Free energy of the spin-½ Heisenberg antiferromagnet in a field on the bilayer honeycomb lattice at T = 5

The infinite bilayer honeycomb lattice has sites A, B, C and D in each cell (x,y). The bonds are A–B, A–C, A–C(−1,0), A–C(0,−1), B–D, B–D(−1,0), B–D(0,−1), C–D and their translates, where a bare letter means cell 0. Each site has Pauli matrices σ = (X, Y, Z), and H is the sum of σᵢ·σⱼ over bonds and −2 Zᵢ over sites. Bound f = −T ln tr e^(−H/T) per site.

Bounds are rounded outwards (lower ones down, upper ones up). Gaps and their scale Δ come from the printed numbers, and Δ is rounded up.

Cover the lattice with copies of a tile of N sites. The product of their Gibbs states gives Nf ≤ −T ln tr e^(−H_tile/T) + ⟨cut bonds⟩ (Gibbs–Bogoliubov). For a lower bound, put bonds related by H's symmetries in one class, and divide each coupling in the tile by the share of its class that the tiles keep. H is then the mean of that tiling's symmetric images, and as f is concave in H, Nf is at least the scaled tile's free energy.

The tile 1 = A, 2 = B, 3 = C, 4 = D has these levels, with Sᶻ = ΣZᵢ/2.
total spin 0: −8, 0
total spin 1: −4, 0 (×2)
total spin 2: 4
These are without the field, which adds −4 Sᶻ.
The trace is 2e^(8/5) + 4e^(4/5) + 5 + 3e^(−4/5) + e^(−8/5) + e^(−12/5) ≈ 25.45, and the cut bonds add 0.244, so f ≤ −3.9848. Scaling 1–3, 2–4 by 3 makes the trace e^(3.717) + e^(12/5) + 2e^(8/5) + 2e^(4/5) + 3 + … ≈ 71.535, so f ≥ −5.3378.

These are the bounds from the most compact tiles found, with times that leave out that search.
N | bonds kept | f ≥ | f ≤ | time
4 | 4 of 8 | −5.3378 | −3.9848 | 0.03 s
8 | 10 of 16 | −4.7656 | −4.0621 | 0.08 s
12 | 18 of 24 | −4.5223 | −4.1409 | 4 s

Now order the sites by y, then x, then letter. Give each a shield, a few earlier sites, and let h be its bonds to earlier sites plus its field. By strong subadditivity, f is at least the mean over sites of ⟨h⟩ − T[S(site and shield) − S(shield)]. Each term alone is at least −T ln λmax(R), where R is e^(−h/T) traced over the site.
A has the earlier neighbours C(−1,0), C(0,−1), and R has eigenvalues 2.162, 2.189, 2.549, 2.929. Its shield then grows by D(−1,0), D(0,−1), C(1,−1).
B has the earlier neighbours A, D(−1,0), D(0,−1), and R has eigenvalues 2.128 (×2), 2.345, 2.486 (×2), 2.714, 3.101, 3.510. Its shield then grows by D(1,−1), C(1,−1).
C has the earlier neighbour A, and R has eigenvalues 2.128, 2.486. Its shield then grows by B, C(1,−1), D(1,−1), C(−1,0).
D has the earlier neighbours C, B, and R has eigenvalues 2.162, 2.189, 2.549, 2.929. Its shield then grows by D(1,−1), C(1,−1), D(−1,0).
So −(5/4) ln(2.929 × 3.510 × 2.486 × 2.929) gives f ≥ −5.40. The Markov entropy decomposition instead minimizes that mean over density matrices that agree wherever their images under H's symmetries overlap, with shields grown to k sites. Its gap to the best tiling's f ≤ −4.1409 is given relative to Δ = 0.847, the most that the best lower bound lets f lie below −T ln 2.
k | unknown averages | f ≥ | gap/Δ | time
1 | 27 | −4.5246 | 45% | 0.4 s
2 | 27 | −4.4225 | 33% | 0.3 s
3 | 90 | −4.3397 | 23% | 0.7 s
4 | 324 | −4.3179 | 21% | 2 s
5 | 1167 | −4.3118 | 20% | 14 s

These are some uncertified averages in the density matrices that attain those bounds.
average | k = 1 | k = 2 | k = 5
⟨XX⟩ on A, B | −0.292 | −0.249 | −0.228
⟨ZZ⟩ on A, B | −0.244 | −0.204 | −0.182
⟨XX⟩ on A, C | −0.289 | −0.269 | −0.218
⟨ZZ⟩ on A, C | −0.241 | −0.222 | −0.174
⟨Z⟩ on A | 0.167 | 0.173 | 0.180
⟨ZZ⟩ on C(−1,0), C(0,−1) | 0.324 | 0.328 | 0.071
⟨ZZ⟩ on A, D(−1,0) | 0.324 | 0.154 | 0.099

With translations as the only lattice symmetry, k = 3 gives −4.3739. For comparison, the high-temperature series −T ln 2 − 5T⁻¹ + 6T⁻² − (125/12)T⁻³ is no bound. It is set beside the bounds on f here.
T | k = 3 ≥ | tiles ≤ | series
20 | −14.101 | −14.060 | −14.099
10 | −7.389 | −7.304 | −7.382
5 | −4.340 | −4.140 | −4.309
5/2 | −3.352 | −2.873 | −3.440
5/4 | −3.324 | −2.529 | −6.360